The equation of state of the t–J–V model on the zigzag ladder

Spin-½ electrons move on an infinite one-dimensional lattice, and the operators c are projected so that no site is doubly occupied. The bonds are of two types:
  α (first neighbours): j–(j+1), with t = −1, V = 1, J = 2
  β (second neighbours): j–(j+2), with t = 0.5, V = 0.5, J = 0.5
Each site has four bonds.

  H = Σ_bonds [−t T_ij + V n_i n_j + J(S_i·S_j − (1/4) n_i n_j)],

with T_ij = Σ_σ (c†_iσ c_jσ + h.c.), n_i = n_i↑ + n_i↓ and S_i the spin at i. Let e(n) be the ground-state energy per site at n electrons per site. What do bounds on it prove about the chemical potential, the charge gap at n = 1/2 and phase separation?

Bounds are rounded outwards (lower ones down, upper ones up), and the lines' intercepts down; a tiny safety margin can shift even round values. Percentages come from the printed numbers.

Lower bounds come from Anderson's argument. In a symmetry-averaged state equivalent terms have equal means, so one cell of H − μ Σ n_i has the same mean as any cluster operator h with the same total coefficient for each type of term. That mean is at least the lowest level of h over all particle numbers. The coefficients are optimized on the sites 0 1 2 3 4, and then on 0 1 2 3 4 5 6 7 8 9, there with T_ij and S_i·S_j allowed on further pairs, in 8 s a point. Upper bounds are from matrix-product states of bond dimension up to 56. The gap between the two is given relative to the energy that the upper bound gains over uncorrelated sites, filled at random.

At n = 1/2, with sites numbered from 1 as listed, the coefficients on five sites, at μ = 0.293, round to
  h = −0.027(T_12 + T_45)/2 + 1.027(T_23 + T_34)/2 − 0.617(T_13 + T_35)/2 + 0.117 T_24 + 0.015(S_1·S_2 + S_4·S_5)/2 + 1.985(S_2·S_3 + S_3·S_4)/2 + 0.714(S_1·S_3 + S_3·S_5)/2 − 0.214 S_2·S_4 + 0.237(n_1 n_2 + n_4 n_5)/2 + 0.263(n_2 n_3 + n_3 n_4)/2 + 0.345(n_1 n_3 + n_3 n_5)/2 + 0.03 n_2 n_4 − 0.418(n_1 + n_5)/2 − 0.198(n_2 + n_4)/2 + 0.323 n_3.
With 0, 1, 2, … electrons the lowest levels are about 0.00, −0.73, −1.142, −1.142, −1.110, −0.57. The proved minimum gives e ≥ −1.1417 + 0.293 × 0.5 = −0.9952. A separate certificate, not shown, has less rounded coefficients, and its own minimum over all particle numbers gives −0.9951.

The table's other lower bounds, including all those on 10 sites, come from separate certificates that are not shown. Unless stated otherwise, what follows uses the better lower bound in each row. Each certificate holds at every density, as a line of slope μ below e(n).
n | lower bound, 5 sites | lower bound, 10 sites | upper bound | uncorrelated sites | gap | the better bound's line
1/5 | −0.6001 | −0.5637 | −0.5426 | 0.0350 | 3.7% | −0.0617 − 2.51n
1/4 | −0.7039 | −0.6647 | −0.6456 | 0.0547 | 2.7% | −0.1885 − 1.905n
1/3 | −0.8711 | −0.8019 | −0.7779 | 0.0972 | 2.7% | −0.3483 − 1.361n
1/2 | −0.9951 | −0.9084 | −0.8785 | 0.2188 | 2.7% | −0.9374 + 0.058n
2/3 | −0.8603 | −0.7847 | −0.7542 | 0.3889 | 2.7% | −1.7527 + 1.452n
3/4 | −0.7285 | −0.6395 | −0.6111 | 0.4922 | 2.6% | −2.1613 + 2.029n
4/5 | −0.6359 | −0.5319 | −0.5009 | 0.5600 | 2.9% | −2.4535 + 2.402n
Exactly, e(0) = 0.

Since e is convex, its slopes on either side of n lie between those of any chords to a lower and a higher density. The best chords give:
  n = 1/5: μ ≥ (−0.5637 − 0)/0.2 ≥ −2.82 and μ ≤ (−0.6456 + 0.5637)/0.05 ≤ −1.63
  n = 1/4: μ ≥ (−0.6647 + 0.5426)/0.05 ≥ −2.45 and μ ≤ (−0.7779 + 0.6647)/(1/12) ≤ −1.35
  n = 1/3: μ ≥ (−0.8019 + 0.6456)/(1/12) ≥ −1.88 and μ ≤ (−0.8785 + 0.8019)/(1/6) ≤ −0.45
  n = 1/2: μ ≥ (−0.9084 + 0.7779)/(1/6) ≥ −0.79 and μ ≤ (−0.7542 + 0.9084)/(1/6) ≤ 0.93
  n = 2/3: μ ≥ (−0.7847 + 0.8785)/(1/6) ≥ 0.56 and μ ≤ (−0.6111 + 0.7847)/(1/12) ≤ 2.09
  n = 3/4: μ ≥ (−0.6395 + 0.7542)/(1/12) ≥ 1.37 and μ ≤ (−0.5009 + 0.6395)/0.05 ≤ 2.78
  n = 4/5: μ ≥ (−0.5319 + 0.7542)/(2/15) ≥ 1.66
The charge gap at n = 1/2, the jump of the slope, is at most 0.93 + 0.79 = 1.72. Chords cannot show that it is positive.

If two densities coexist, e is linear between them. That rules out these pairs, and any that enclose them:
  0 and 1/4: mixed with weights 1/5 and 4/5, they have energy at least −0.5318, but e(1/5) ≤ −0.5426;
  1/4 and 1/2: mixed with weights 2/3 and 1/3, they have energy at least −0.7460, but e(1/3) ≤ −0.7779;
  1/3 and 2/3: mixed with weights 1/2 and 1/2, they have energy at least −0.7933, but e(1/2) ≤ −0.8785;
  1/2 and 3/4: mixed with weights 1/3 and 2/3, they have energy at least −0.7292, but e(2/3) ≤ −0.7542.

At a given μ the density minimizes e − μn. A line a + sn and a trial value Φ of e − μn then require a + (s − μ)n ≤ Φ.
  At μ = −1.5 the state with n = 1/3 reaches −0.2779, so n ≥ (−0.2779 + 0.1885)/(−1.905 + 1.5) ≥ 0.22 and n ≤ (−0.2779 + 0.9374)/(0.058 + 1.5) ≤ 0.43.
  At μ = −0.5 the state with n = 1/2 reaches −0.6285, so n ≥ (−0.6285 + 0.3483)/(−1.361 + 0.5) ≥ 0.32 and n ≤ (−0.6285 + 0.9374)/(0.058 + 0.5) ≤ 0.56.
  At μ = 0.5 the state with n = 1/2 reaches −1.1285, so n ≥ (−1.1285 + 0.9374)/(0.058 − 0.5) ≥ 0.43 and n ≤ (−1.1285 + 1.7527)/(1.452 − 0.5) ≤ 0.66.
  At μ = 1.5 the state with n = 2/3 reaches −1.7542, so n ≥ (−1.7542 + 0.9374)/(0.058 − 1.5) ≥ 0.56 and n ≤ (−1.7542 + 2.1613)/(2.029 − 1.5) ≤ 0.77.